Stability against breakup of α p p̄ p̄ π⁻

Five point charges move in continuous three-dimensional space, with H = Σ pᵢ²/2mᵢ + Σᵢ<ⱼ qᵢqⱼ/rᵢⱼ and ħ = 1. Particles 1 to 5 are α, p, p̄, p̄, π⁻, with charges +2, +1, −1, −1, −1 and masses 35.28, 8.88, 8.88, 8.88, 1.321 in muon masses, so that energies are in muonic hartree. Only Coulomb forces act, and nothing decays. E is the bottom of the spectrum, at zero total momentum, with identical particles symmetric in space. Labels such as 13 name groups of particles. Is there a bound state, and by how much?

All bounds are rounded outwards (lower ones down, upper ones up). Percentages come from the printed numbers and, except the first trial function's, are rounded down.

By the HVZ theorem the continuum starts at the lowest breakup into two fragments. A trial energy proves binding only against lower bounds on those. A fragment with no attraction counts as 0, and a pair with attraction −g/r and ν = 1/mᵢ + 1/mⱼ has −g²/(2ν). Triples are bounded below by a verified local energy (Barta) or by their pairs, and quadruples by a splitting into triples. Upper bounds come from Gaussians or from their own breakups. Rounded outwards:
13 (α p̄), 14: g = 2, ν = 1/35.28 + 1/8.88, energy [−14.188696, −14.188695]
15 (α π⁻): g = 2, ν = 1/35.28 + 1/1.321, energy [−2.546646, −2.546645]
23 (p p̄), 24: g = 1, ν = 1/8.88 + 1/8.88, energy −2.22
25 (p π⁻): g = 1, ν = 1/8.88 + 1/1.321, energy [−0.574968, −0.574967]
123 (α p p̄), 124: [−14.207520, −14.188695], not shown to be below its pair 13
125 (α p π⁻): [−2.552220, −2.546645], not shown to be below its pair 15
134 (α p̄ p̄): [−20.543040, −20.504017], at least 44% below its pair 13
135 (α p̄ π⁻), 145: [−14.878240, −14.849029], at least 4.6% below its pair 13
234 (p p̄ p̄): [−2.339060, −2.326596], at least 4.8% below its pair 23
235 (p p̄ π⁻), 245: [−2.223080, −2.220000], not shown to be below its pair 23
1234 (α p p̄ p̄): [−20.748641, −20.504017]
1235 (α p p̄ π⁻), 1245: [−14.970881, −14.880207]
1345 (α p̄ p̄ π⁻): [−20.733881, −20.504017]
2345 (p p̄ p̄ π⁻): [−2.549681, −2.326596]

The breakups, up to symmetry, are:
fragments | their charges | energy
134 + 25 | 0, 0 | [−21.118008, −21.078984]
1345 + 2 | −1, +1 | [−20.733881, −20.504017]
1234 + 5 | +1, −1 | [−20.748641, −20.504017]
135 + 24 | 0, 0 | [−17.098240, −17.069029]
235 + 14 | −1, +1 | [−16.411776, −16.408695]
1235 + 4 | +1, −1 | [−14.970881, −14.880207]
123 + 45 | +2, −2 | [−14.207520, −14.188695]
234 + 15 | −1, +1 | [−4.885706, −4.873241]
125 + 34 | +2, −2 | [−2.552220, −2.546645]
2345 + 1 | −2, +2 | [−2.549681, −2.326596]
345 + 12 | −3, +3 | 0
The lowest is 134 + 25.

A first trial function is exp(−Σ aᵢⱼrᵢⱼ²), with a₁₃ = a₁₄ = 39, a₁₅ = 0.012, a₂₃ = a₂₄ = 0.038, a₂₅ = 0.36 and the rest zero. Its kinetic energy is (3/2)Σaν ≈ (3/2)(2 × 39 × 0.1410 + 0.012 × 0.7853 + 2 × 0.038 × 0.2252 + 0.36 × 0.8696) ≈ 17.01. Each ⟨1/r⟩ is √(8/(πΩ)), where Ω is the pair's resistance in a network of conductances aᵢⱼ: Ω₁₂ = 11.42, Ω₁₃ = Ω₁₄ = 0.02563, Ω₁₅ = 13.39, Ω₂₃ = Ω₂₄ = 11.43, Ω₂₅ = 2.700, Ω₃₄ = 0.05123, Ω₃₅ = Ω₄₅ = 13.39. The potential energy is 2 × 0.4722 − 4 × 9.968 − 2 × 0.4361 − 2 × 0.4720 − 0.9712 + 7.050 + 2 × 0.4361 ≈ −33.79. The total, about −16.78, is 21% short of −21.118008.

Sums of such Gaussians, symmetrized and with every aᵢⱼ locally optimized as a random search adds terms, under a growing cap on their widths, give in ball arithmetic the upper bounds U. Margins are relative, and rounded down.
Gaussians | U | margin below −21.118008 | below −21.078984 (no proof) | seconds
1 | −18.6250 | −11.9% | −11.7% | 0.09
4 | −20.8200 | −1.42% | −1.23% | 0.4
12 | −21.0358 | −0.390% | −0.205% | 1.1
35 | −21.076139 | −0.199% | −0.0135% | 2.3
100 | −21.078860 | −0.186% | −5.89×10⁻⁴% | 5.8
300 | −21.078971 | −0.185% | −6.17×10⁻⁵% | 29

The best U stays 1.3×10⁻⁵ above the fragments' upper bound, with ⟨r₃₅⟩ = 56 in the last trial state. So no binding is found, though these bounds don't exclude it. A separate splitting of H into triples gives E ≥ −22.036, so the binding energy is at most 0.958.